He⁺ in a hard sphere with a rhombic field and a magnetic field

In atomic units and without spin, H = ½(p + A)² − 2/r + 8(x² − y²), with A = 4(−y, x, 0), in the continuum ball r < 1, with ψ = 0 at its wall. Enclose E, the lowest level with L_z ≡ 0 mod 2 and odd parity in z. Levels are counted within that sector.

Bounds are rounded outwards (lower ones and floors down, upper ones up). Gaps come from the printed numbers.

Split off U = 8(x² − y²) + 8(x² + y²), which is at least −8 in the ball. The rest, including 4L_z, separates, and local energies bound its first levels:
level | orbital (m) | at least | with U = −8
1 | 2p (0) | 6.30 | −1.70
2 | 4f (−2) | 13.36 | 5.36
3 | 4f (0) | 21.36 | 13.36
4 | 6h (−4) | 24.98 | 16.98

Try f = r(1 − r)Y(1, 0), where Y(ℓ, m) are normalized spherical harmonics with Condon–Shortley signs.
  (x² − y²)Y(1, 0) = r²[(√70/35)Y(3, 2) + (√70/35)Y(3, −2)], and ⟨r²⟩ = 5/12.
  (x² + y²)Y(1, 0) = r²[(2/5)Y(1, 0) − (2√21/35)Y(3, 0)], and ⟨r²⟩ = 5/12.
With ⟨½p²⟩ = 21/2 and ⟨1/r⟩ = 7/4, E ≤ 10.5 − 3.5 + 4/3 ≤ 8.34, and the variance is 43.21. Temple's bound E ≥ ⟨H⟩ − variance/(ρ − ⟨H⟩) needs a floor ρ under level 2 but above ⟨H⟩, and 5.36 is too low.

To raise it, replace U by sU − 8(1 − s), so that every level rises with s. A floor ρ for one level then stays valid at larger s. There, each negative root of (H − ρ)v = μ(H − ρ)²v in a basis gives a floor ρ + 1/μ for one of the levels below (Lehmann). With 280 polynomials, and each s chosen beforehand from their Ritz values:
s | floor used | new floors, from level 1 | seconds, given the matrices
0.3 | 16.98 for level 4 | 1.02, 8.50, 16.31 | 0.02
1 | 16.31 for level 3 | 7.29, 15.63 | 0.02
With ρ = 15.63 as the floor for level 2, the single function f gives E ≥ 8.333 − 43.21/7.297 ≥ 2.4. Two orthogonal functions, each normalized, do better:
function | row of H | row of H² | coefficient
r(1 − r)Y(1, 0) | 8.333, 4.493 | 112.655, 277.296 | 5
r(1 − r)(r − 5/8)Y(1, 0) | 4.493, 29.465 | 277.296, 1446.811 | −1
That mixture has ⟨H⟩ ≈ 192.86/26 ≈ 7.418, ⟨H²⟩ ≈ 1490.226/26 ≈ 57.316 and variance 2.29, so 7.13 ≤ E ≤ 7.42.

Lehmann's lower bound is Temple's for the best mixture. Here it and Ritz's upper bound use polynomials in r, x, y and z that vanish at the wall, and Δ ≈ 8.34 is the distance to level 2.
degree | functions | Lehmann from 15.63 | Ritz | gap/Δ | seconds, given the matrices
2 | 1 | 2.4 | 8.4 | 0.72 | 0.003
3 | 2 | 7.14 | 7.42 | 0.034 | 0.003
4 | 6 | 7.18 | 7.33 | 0.018 | 0.003
5 | 10 | 7.2918 | 7.2956 | 4.6e-4 | 0.003
6 | 19 | 7.2928 | 7.2947 | 2.3e-4 | 0.003
8 | 44 | 7.294180 | 7.294199 | 2.3e-6 | 0.004
10 | 85 | 7.294195829 | 7.294195909 | 9.6e-9 | 0.006
The first floor, 5.36, is below E itself.

The best function has ⟨x² − y²⟩ ≈ −0.0192 (f has 0) and ⟨x² + y²⟩ ≈ 0.129 (f has 0.167), and its largest weights are 0.9905 on Y(1, 0), 0.0066 on Y(3, −2), 0.0020 on Y(3, 0), 8.0e-4 on Y(3, 2) and 2.8e-5 on Y(5, −4) (uncertified).

Scaling the applied fields:
factor | steps in s | level 2's floor before | after | lower | upper
0.1 | 0 | 19.76 | 19.76 | 6.3145 | 6.3146
0.3 | 1 | 16.56 | 18.64 | 6.3979 | 6.3980
0.7 | 2 | 10.16 | 16.87 | 6.8034 | 6.8035
1 | 2 | 5.36 | 15.63 | 7.2941 | 7.2942
1.3 | 3 | 0.56 | 14.77 | 7.9163 | 7.9164